Lattice gas on the bcc lattice, with a hard core, V₇, V₈ and V₉

The infinite bcc lattice consists of the integer points (x, y, z) with all three coordinates even or all odd, with metric R² = x² + y² + z². Each site has an occupation n = 0 or 1, and H = Σ V nᵢnⱼ, counting each pair once, with couplings labelled by symmetry class. No two particles may form a pair of class 1, 2, 3, 4, 5 or 6.

class | R² | example | pairs per site
1 | 3 | (0,0,0) to (1,1,1) | 4
2 | 4 | (0,0,0) to (2,0,0) | 3
3 | 8 | (0,0,0) to (2,2,0) | 6
4 | 11 | (0,0,0) to (3,1,1) | 12
5 | 12 | (0,0,0) to (2,2,2) | 4
6 | 16 | (0,0,0) to (4,0,0) | 3
7 | 19 | (0,0,0) to (3,3,1) | 12
8 | 20 | (0,0,0) to (4,2,0) | 12
9 | 24 | (0,0,0) to (4,2,2) | 12

Bound the least energy per site E₀ at each density θ from 0 to close packing, for (V₇, V₈, V₉) = (2, −1, −1) and (−3, 3, 2).

With spatial averages θ = ⟨n⟩ and P = ⟨nᵢnⱼ⟩, the energy per site is E = 12V₇P₇ + 12V₈P₈ + 12V₉P₉. An inequality that holds in every state of a small cluster can be averaged over all the cluster's symmetry images. That makes it a linear constraint on these moments in any configuration, periodic or not. Below, a, b, c, … are the values on a cluster's sites, in order, and brackets give the classes of their pairs. Coexisting domains of two structures attain the chord between their points (θ, E). Kanamori's method proves a chord to be E₀ by writing E minus the chord as a sum of nonnegative terms.

For (2, −1, −1), E = 24P₇ − 12P₈ − 12P₉. A search of periodic cells suggests these structures, with moments (θ, P₇, P₈, P₉):
I: the empty lattice; (0, 0, 0, 0); E = 0
II: particles only where 4x + y + 2z ≡ 0 mod 18 (18-site cell, space group R-3); (1/18, 0, 1/72, 1/72); E = −1/3
III: particles only where 6x + 5y + 3z ≡ 0 mod 15 (15-site cell, space group I4/m); (1/15, 1/45, 1/90, 0); E = 2/5

On the 7-site cluster a (1,1,−1), b (−2,−2,0), c (2,0,0), d (0,2,0), e (1,1,1), f (2,0,2), g (0,2,2), add these lines, whose means follow the arrows:
  b → θ
  −(ab + be) → −2P₇
  −(bc + bd) → −2P₈
  −(bf + bg) → −2P₉
Over 14 allowed states the least sum is 0, so L₁ = θ − 2P₇ − 2P₈ − 2P₉ ≥ 0.
Chord I–II is exact, as E + 6θ = 6L₁ + 36P₇ ≥ 0.
On the 22-site cluster a (0,0,−2), b (2,0,−2), c (0,2,−2), d (1,−1,−1), e (−1,1,−1), f (1,1,−1), g (0,−2,0), k (2,−2,0), l (−2,0,0), m (2,0,0), o (−2,2,0), p (0,2,0), r (2,2,0), s (−1,−1,1), t (1,−1,1), u (−1,1,1), v (0,−2,2), w (−2,0,2), β (0,0,2), γ (2,0,2), ζ (0,2,2), η (2,2,2), add:
  6η + 3(b + c + k + o + v + w) → 24θ
  −3(bs + bu + cs + ct + do + dw + ek + ev + fv + fw + ku + ot) → −36P₇
  −3(av + aw + bl + bβ + cg + cβ + go + kl + kp + mo + mw + pv) − 6(bη + cη + kη + oη + vη + wη) → −72P₈
  bo + bv + ck + cw + kw + ov − 3(bζ + cγ + kζ + oγ + rv + rw) → −12P₉
Over 108 allowed states the least sum is 0, so L₂ = 2θ − 3P₇ − 6P₈ − P₉ ≥ 0.
On a (−1,1,−1), b (1,1,−1), c (−2,0,0), d (0,0,0), e (2,0,0), f (−2,2,0), g (0,2,0), k (2,2,0), l (−1,−1,1), m (1,−1,1), o (−1,1,1), p (1,1,1), r (−1,3,1), s (1,3,1), t (−2,0,2), u (0,0,2), v (2,0,2), w (−2,2,2), β (0,2,2), γ (2,2,2), ζ (−1,1,3), η (1,1,3), add:
  −(a + b + c + d + e + f + g + k + l + m + o + p + r + s + t + u + v + w + β + γ + ζ + η) → −22θ
  av + aγ + bt + bw + cs + cη + er + eζ + fm + fη + kl + kζ + lγ + mw + rv + st → 16P₇
  aη + bζ + ck + cv + ef + et + fγ + kw + ls + mr + tγ + vw → 12P₈
  cγ + ew + fv + kt → 4P₉
Over 55 allowed states the least sum is −1, so L₃ = 1 − 22θ + 16P₇ + 12P₈ + 4P₉ ≥ 0.
Chord II–III is not proved: E − (66θ − 45/11) = (120/11)L₁ + (72/11)L₂ + (45/11)L₃ ≥ 0 falls 1/11 short.
On a (1,1,−1), b (0,0,0), c (2,0,0), d (0,2,0), e (2,2,0), f (1,−1,1), g (−1,1,1), k (1,1,1), l (3,1,1), m (1,3,1), o (0,0,2), p (2,0,2), r (0,2,2), s (2,2,2), t (1,1,3) [all pairs excluded], only one particle fits, so L₄ = 1 − 15θ ≥ 0.
Also 1/15 − θ = (1/15)L₄, so III is close-packed.

A linear program at fixed θ also bounds E₀, starting from the range that the one-site moment leaves each term alone (Fréchet's inequalities). The table gives its bound at the θ of II and III as larger clusters are admitted, and the worst gap there, relative to |E| = 2/5 of III.

θ | 1/18 | 1/15 | gap
each term alone (Fréchet) | −4/3 | −8/5 | 500%
plus L on ≤ 7 sites | −1/3 | −2/5 | 200%
plus L on ≤ 15 sites | −1/3 | −2/5 | 200%
plus L on ≤ 22 sites | −1/3 | 17/55 | 23%

For (−3, 3, 2), E = −36P₇ + 36P₈ + 24P₉. The candidates are:
I: θ = 0, E = 0
IV: particles only at (0,0,0), with periods (3,3,1), (1,−3,3), (−3,1,3) (20-site cell, space group R-3m); (1/20, 1/80, 0, 0); E = −9/20
III: θ = 1/15, E = −2/5

On a (1,1,−1), b (3,1,−1), c (0,0,0), d (2,0,0), e (4,0,0), f (0,2,0), g (4,2,0), k (1,−1,1), l (3,−1,1), m (0,0,2), o (4,0,2), p (1,3,3), r (3,3,3), add:
  p + r → 2θ
  −(cp + dp + dr + er + fr + gp + mr + op) → −8P₇
  cg + co + ef + em → 4P₈
  −(ar + bp + kr + lp) → −4P₉
Over 50 allowed states the least sum is 0, so L₅ = θ − 4P₇ + 2P₈ − 2P₉ ≥ 0.
Chord I–IV is exact, as E + 9θ = 9L₅ + 18P₈ + 42P₉ ≥ 0.
Chord IV–III is not proved: E − (3θ − 2/3) = (2/3)L₃ + (35/3)L₅ + (14/3)P₈ + (134/3)P₉ ≥ 0 falls 1/15 short, at moments (1/18, 1/72, 0, 0) for which no structure was found.
At θ = 1/20 the linear program's bound, with Fréchet's inequalities always kept, drops from −9/20 to −9/10 without L₅. No other single L matters there.

The searches whose results were kept took 3 s, with candidate clusters and inequalities already listed.